Ground-state bootstrap of an anharmonic well in a magnetic field

A spinless particle of unit mass and charge moves in ℝ³, with ħ = 1, in a uniform field B = 0.5 along z. H = ½(p − A)² + V, with A = ½B(−y, x, 0) and
  V = −0.25(x² + y² + z²) + 0.25(x² + y² + z²)² + (x²y² + x²z² + y²z²) + x².
Bound the ground energy E₀ on both sides.

Bounds, including those on V and trial energies, are rounded outwards (lower ones down, upper ones up). Widths and growth factors come from the printed numbers, and keep two significant digits.

Expanded,
  H = 0.5p_x² + 0.5p_y² + 0.5p_z² − 0.25xp_y + 0.25yp_x + 0.25x⁴ + 1.5x²y² + 1.5x²z² + 0.25y⁴ + 1.5y²z² + 0.25z⁴ + 0.78125x² − 0.21875y² − 0.25z².
Means are averaged over the symmetries z → −z; (x, y) → (−x, −y); y → −y with complex conjugation. The equations of motion are
  i[H, x] = p_x + 0.25y
  i[H, y] = p_y − 0.25x
  i[H, z] = p_z
  i[H, p_x] = 0.25p_y − x³ − 3xy² − 3xz² − 1.5625x
  i[H, p_y] = −0.25p_x − 3x²y − y³ − 3yz² + 0.4375y
  i[H, p_z] = −3x²z − 3y²z − z³ + 0.5z
and stationarity gives
  O = xy: ⟨xp_y⟩ + ⟨yp_x⟩ − 0.25⟨x²⟩ + 0.25⟨y²⟩ = 0
  O = xp_x: (16⟨p_x²⟩ + 4⟨xp_y⟩ + 4⟨yp_x⟩ − 16⟨x⁴⟩ − 48⟨x²y²⟩ − 48⟨x²z²⟩ − 25⟨x²⟩)/16 = 0
  O = yp_y: (16⟨p_y²⟩ − 4⟨xp_y⟩ − 4⟨yp_x⟩ − 48⟨x²y²⟩ − 16⟨y⁴⟩ − 48⟨y²z²⟩ + 7⟨y²⟩)/16 = 0
  O = zp_z: ⟨p_z²⟩ − 3⟨x²z²⟩ − 3⟨y²z²⟩ − ⟨z⁴⟩ + 0.5⟨z²⟩ = 0
No operator lowers the ground energy, so ⟨O†[H, O]⟩ ≥ 0:
  O = x − iy: −⟨xp_y⟩ + ⟨yp_x⟩ + 0.25⟨x²⟩ + 0.25⟨y²⟩ + 1 ≥ 0
  O = p_x + ip_y: (−4⟨p_x²⟩ − 4⟨p_y²⟩ + 16⟨x³p_y⟩ − 48⟨x²yp_x⟩ + 48⟨xy²p_y⟩ + 48⟨xz²p_y⟩ − 16⟨y³p_x⟩ − 48⟨yz²p_x⟩ + 25⟨xp_y⟩ + 7⟨yp_x⟩ + 48⟨x²⟩ + 48⟨y²⟩ + 48⟨z²⟩ + 9)/16 ≥ 0
  O = p_x − ip_y: (4⟨p_x²⟩ + 4⟨p_y²⟩ − 16⟨x³p_y⟩ + 48⟨x²yp_x⟩ − 48⟨xy²p_y⟩ − 48⟨xz²p_y⟩ + 16⟨y³p_x⟩ + 48⟨yz²p_x⟩ − 25⟨xp_y⟩ − 7⟨yp_x⟩ + 48⟨x²⟩ + 48⟨y²⟩ + 48⟨z²⟩ + 9)/16 ≥ 0
  O = p_x − ix: (−32⟨p_x²⟩ + 8⟨xp_y⟩ − 8⟨yp_x⟩ − 32⟨x⁴⟩ − 96⟨x²y²⟩ − 96⟨x²z²⟩ − 2⟨x²⟩ + 48⟨y²⟩ + 48⟨z²⟩ + 41)/32 ≥ 0
  O = p_z − iz: −⟨p_z²⟩ − 3⟨x²z²⟩ − 3⟨y²z²⟩ − ⟨z⁴⟩ + 1.5⟨x²⟩ + 1.5⟨y²⟩ + 2⟨z²⟩ + 0.25 ≥ 0
Products of x and p are Weyl-ordered.

The lowest Landau level and V ≥ −0.063, which a sum of squares proves, give E₀ ≥ 0.187. With mixed moments, H equals 1.3 + 1.01x²y² + 1.01x²z² + 1.01y²z² + Σ v†Gv, where the positive pivots of G's Gaussian elimination show that it is a sum of squares:
  v = (z², y², x², 1), G = [0.25, 0.245, 0.245, −0.339; 0.245, 0.25, 0.245, −0.338875; 0.245, 0.245, 0.25, −0.339375; −0.339, −0.338875, −0.339375, 0.486], pivots ≈ 0.25, 0.0099, 0.0075, 0.020
    v†Gv = 0.25x⁴ + 0.49x²y² + 0.49x²z² + 0.25y⁴ + 0.49y²z² + 0.25z⁴ − 0.67875x² − 0.67775y² − 0.678z² + 0.486
  v = (p_y, ip_x, iy, x), G = [0.5, −0.094, −0.476, −0.125; −0.094, 0.5, 0.125, 0.85; −0.476, 0.125, 0.459, 0.18; −0.125, 0.85, 0.18, 1.46], pivots ≈ 0.50, 0.48, 0.0032, 0.012
    v†Gv = 0.5p_x² + 0.5p_y² − 0.25xp_y + 0.25yp_x + 1.46x² + 0.459y² − 1.326
  v = (ip_z, z), G = [0.5, 0.46; 0.46, 0.428], pivots ≈ 0.50, 0.0048
    v†Gv = 0.5p_z² + 0.428z² − 0.46
So E₀ ≥ 1.3.

By themselves, squares O†O with O above weight 2 add nothing, since their leading terms can't cancel. They count in the rows that impose both ⟨O†O⟩ ≥ 0 and ⟨O†[H, O]⟩ ≥ 0. The weights are 1 for x, y and z and 2 for each momentum. The table has the least and greatest ⟨H⟩ that the constraints allow, for all O up to a weight, from exactly checked semidefinite duals. The width between them is relative to E₀ − min V ≈ 1.95.

constraints | free moments | lower | upper | width | seconds
squares only | 14 | 1.33 | none | — | 0.04
both, weight 2 | 13 | 1.33 | 2.73 | 0.72 | 0.07
both, weight 3 | 34 | 1.8828 | 1.942 | 0.030 | 0.2
both, weight 4 | 71 | 1.887386 | 1.88827 | 4.5×10⁻⁴ | 1
both, weight 5 | 139 | 1.88742220 | 1.8874245 | 1.2×10⁻⁶ | 9

A trial state with 24 oscillator states a mode gives E₀ ≤ 1.88742247. With constraints left out at weight 4, each bound's distance from the opposite end of the best interval, [1.88742220, 1.88742247], grows by the factor in brackets:

restriction | lower | upper
momenta appear in no product | 1.875 (×340) | 2.51 (×730)
no product of two momenta | 1.88708 (×9.4) | 1.88835 (×1.1)
no O above weight 2 mixes variables | 1.54 (×9500) | 2.48 (×700)
⟨O†[H, O]⟩ ≥ 0 only to weight 3, stationarity kept | 1.8828 (×130) | 1.942 (×64)
⟨O†O⟩ only to weight 3 | 1.8831 (×120) | 1.905 (×21)

With ⟨H⟩ at most the trial state's energy, the constraints bound other means, beside uncertified values.

mean of | certified at weight 4 | an optimum with squares only
L = xp_y − yp_x | [0.00470, 0.00482] | 0.017
x² + y² | [0.59273, 0.59305] | 0.82
x² − y² | [−0.10295, −0.10258] | −0.24
(x² + y²)² | [0.68037, 0.68131] | 1.12

The trial states (x + iy)ᵐ exp(−(x² + y²)/4v − z²/1.32) have energies
  m = 0: 0.25/v + 498911/1320000 + 1.5525v + 3v² ≤ 1.941 at v = 0.28
  m = 1: 0.5/v + 168911/1320000 + 3.105v + 9v² ≤ 3.467 at v = 0.25
At B = 0, weight 4 and a trial state put the ground energy in [1.869373, 1.869410], so the diamagnetic shift is in [0.0180122, 0.0180495]. In other fields, at weight 4:

B | E₀ | ⟨xp_y − yp_x⟩
0.25 | [1.87389, 1.87479] | [0.0021, 0.0026]
0.75 | [1.90968, 1.91053] | [0.0068, 0.0073]
1 | [1.94050, 1.94130] | [0.0091, 0.0097]